Weighted Anderson clusters for a spin-½ Heisenberg strip with four sites and three squares per cell

Each cell n ∈ ℤ has spins aₙ, bₙ, cₙ and dₙ of length ½ (ħ = 1), and

H = Σₙ [aₙ·bₙ + aₙ·dₙ + bₙ·aₙ₊₁ + dₙ·aₙ₊₁ + 1.5 (bₙ·cₙ + cₙ·dₙ)].

Bound the ground-state energy per cell, e, by sharing each coupling among its copies in a finite cluster, equally and then optimally.

Gaps and percentage ranges come from the printed, rounded bounds, and the ranges are rounded outwards (lower ends down, upper ends up).

If the translates of K add up to H, then e is at least K's lowest level. All bounds are verified and rounded outwards. On the consecutive sites a₁, b₁, c₁, d₁, a₂ (written a₁…a₂), equal shares give

K = a₁·b₁ + a₁·d₁ + b₁·a₂ + d₁·a₂ + (3/2) (b₁·c₁ + c₁·d₁).

The sectors of K begin at −(15 + √73)/8 ≈ −2.9430005 for total spin ½ (5 multiplets), −1.25 for 3/2 (4) and 1.75 for 5/2 (1). So e ≥ −2.94301.

On d₁…b₃, equal shares give

K = (1/2) (a₂·b₂ + a₃·b₃ + d₁·a₂ + d₂·a₃) + a₂·d₂ + b₂·a₃ + (3/2) (b₂·c₂ + c₂·d₂).

The sectors of K begin at −2.9794 for total spin ½ (14 multiplets), −2.477 for 3/2 (14), −0.988 for 5/2 (6) and 1.75 for 7/2 (1). So e ≥ −2.980.

The lowest multiplet has ⟨a₂·b₂⟩ = −0.28 and ⟨a₃·b₃⟩ = −0.45; ⟨d₁·a₂⟩ = −0.45 and ⟨d₂·a₃⟩ = −0.28. To first order, moving part of a positive coupling to a copy with a higher mean raises the level. Optimizing and rounding gives

K = 0.8 a₂·b₂ + 0.2 a₃·b₃ + a₂·d₂ + b₂·a₃ + 0.2 d₁·a₂ + 0.8 d₂·a₃ + 1.5 b₂·c₂ + 1.5 c₂·d₂.

The sectors of K begin at −2.9283 for total spin ½, −2.736 for 3/2, −1.139 for 5/2 and 1.75 for 7/2. So e ≥ −2.929.

Matrix-product states of bond dimension χ give e ≤ −2.458 (χ = 2), −2.725 (χ = 4), −2.749 (χ = 8), −2.752 (χ = 16) and −2.753 (χ = 32 to 48). For 13 of the 31 clusters tried, picked by their results, the table has the lower bound with equal shares, that level's total spin, and the bound with optimized shares. A gap is the distance to −2.753 as a fraction of |e| ≈ 2.753.

cluster | spins | states | equal shares | total spin | gap | optimized | gap | time
a₁…a₂ | 5 | 32 | −2.94301 | ½ | 6.9% | −2.94301 | 6.9% | 0.01 s
a₁…b₂ | 6 | 64 | −3.008 | 0 | 9.3% | −2.94301 | 6.9% | 0.02 s
b₁…d₂ | 7 | 128 | −2.892 | ½ | 5.0% | −2.892 | 5.0% | 0.02 s
a₁…d₂ | 8 | 256 | −2.927 | 0 | 6.3% | −2.892 | 5.0% | 0.03 s
a₁…a₃ | 9 | 512 | −2.876 | ½ | 4.5% | −2.821 | 2.5% | 0.04 s
b₁…b₃ | 9 | 512 | −2.922 | ½ | 6.1% | −2.860 | 3.9% | 0.06 s
c₁…c₃ | 9 | 512 | −3.148 | ½ | 14% | −2.919 | 6.0% | 0.06 s
d₁…d₃ | 9 | 512 | −2.922 | ½ | 6.1% | −2.860 | 3.9% | 0.06 s
a₁…b₃ | 10 | 1024 | −2.903 | 0 | 5.4% | −2.821 | 2.5% | 0.1 s
b₁…d₃ | 11 | 2048 | −2.848 | ½ | 3.5% | −2.812 | 2.1% | 0.1 s
a₁…d₃ | 12 | 4096 | −2.857 | 0 | 3.8% | −2.812 | 2.1% | 0.5 s
a₁…a₄ | 13 | 8192 | −2.844 | ½ | 3.3% | −2.790 | 1.3% | 0.5 s
a₁…b₄ | 14 | 16384 | −2.859 | 0 | 3.9% | −2.790 | 1.3% | 2 s

So −2.790 ≤ e ≤ −2.753. The lower bound comes from the row a₁…a₄, whose shares are listed below. Optimized, a₁…a₃ already beats the −2.844 of 13 spins with equal shares. The cluster c₁…c₃, which cuts a₁·d₁, b₁·a₂, b₁·c₁ on the left and a₃·d₃, b₃·a₄, c₃·d₃ on the right, leaves an optimized gap of 0.166, which is 2.4 times the 0.068 of a₁…a₃, which cuts b₀·a₁, d₀·a₁ on the left and a₃·b₃, a₃·d₃ on the right. On b₁…d₃ optimizing gains 0.036. With the rest kept equal, reweighting aₙ·bₙ, aₙ·dₙ, bₙ·aₙ₊₁ and dₙ·aₙ₊₁ alone recovers 37% of the unrounded gain; bₙ·cₙ and cₙ·dₙ alone, 24% (separate gains need not add up).

On a₁…a₄, the rounded shares below, listed from left to right, prove e ≥ −2.790. At the optimum, some state of the lowest level gives all copies of a term one mean. The means are uncertified.

term | copies' means at equal shares | new shares | common mean at the optimum | trial state
aₙ·bₙ | −0.44, −0.34, −0.28 | 0.12, 0.51, 0.37 | −0.336 | −0.326
aₙ·dₙ | −0.44, −0.34, −0.28 | 0.12, 0.51, 0.37 | −0.336 | −0.326
bₙ·aₙ₊₁ | −0.28, −0.34, −0.44 | 0.37, 0.51, 0.12 | −0.336 | −0.327
dₙ·aₙ₊₁ | −0.28, −0.34, −0.44 | 0.37, 0.51, 0.12 | −0.336 | −0.327
bₙ·cₙ | −0.48, −0.48, −0.48 | 0.34, 0.82, 0.34 | −0.482 | −0.482
cₙ·dₙ | −0.48, −0.48, −0.48 | 0.34, 0.82, 0.34 | −0.482 | −0.482

The classical energy is −1.75, so fluctuations deepen it by 57.3 to 59.5%. Linear spin-wave theory gives −2.6412, above [−2.790, −2.753].

With coupling J on bₙ·cₙ and cₙ·dₙ, the cluster d₁…b₃ has these rounded best shares. The upper bounds use χ ≤ 16.

J | equal-share bound | shares of aₙ·bₙ | dₙ·aₙ₊₁ | e ≥ | e ≤
0.375 | −1.974 | 0.6, 0.4 | 0.4, 0.6 | −1.959 | −1.716
0.75 | −2.284 | 0.75, 0.25 | 0.25, 0.75 | −2.251 | −2.045
2.25 | −3.707 | 0.75, 0.25 | 0.25, 0.75 | −3.654 | −3.483
3 | −4.445 | 1, 0 | 0, 1 | −4.38601 | −4.222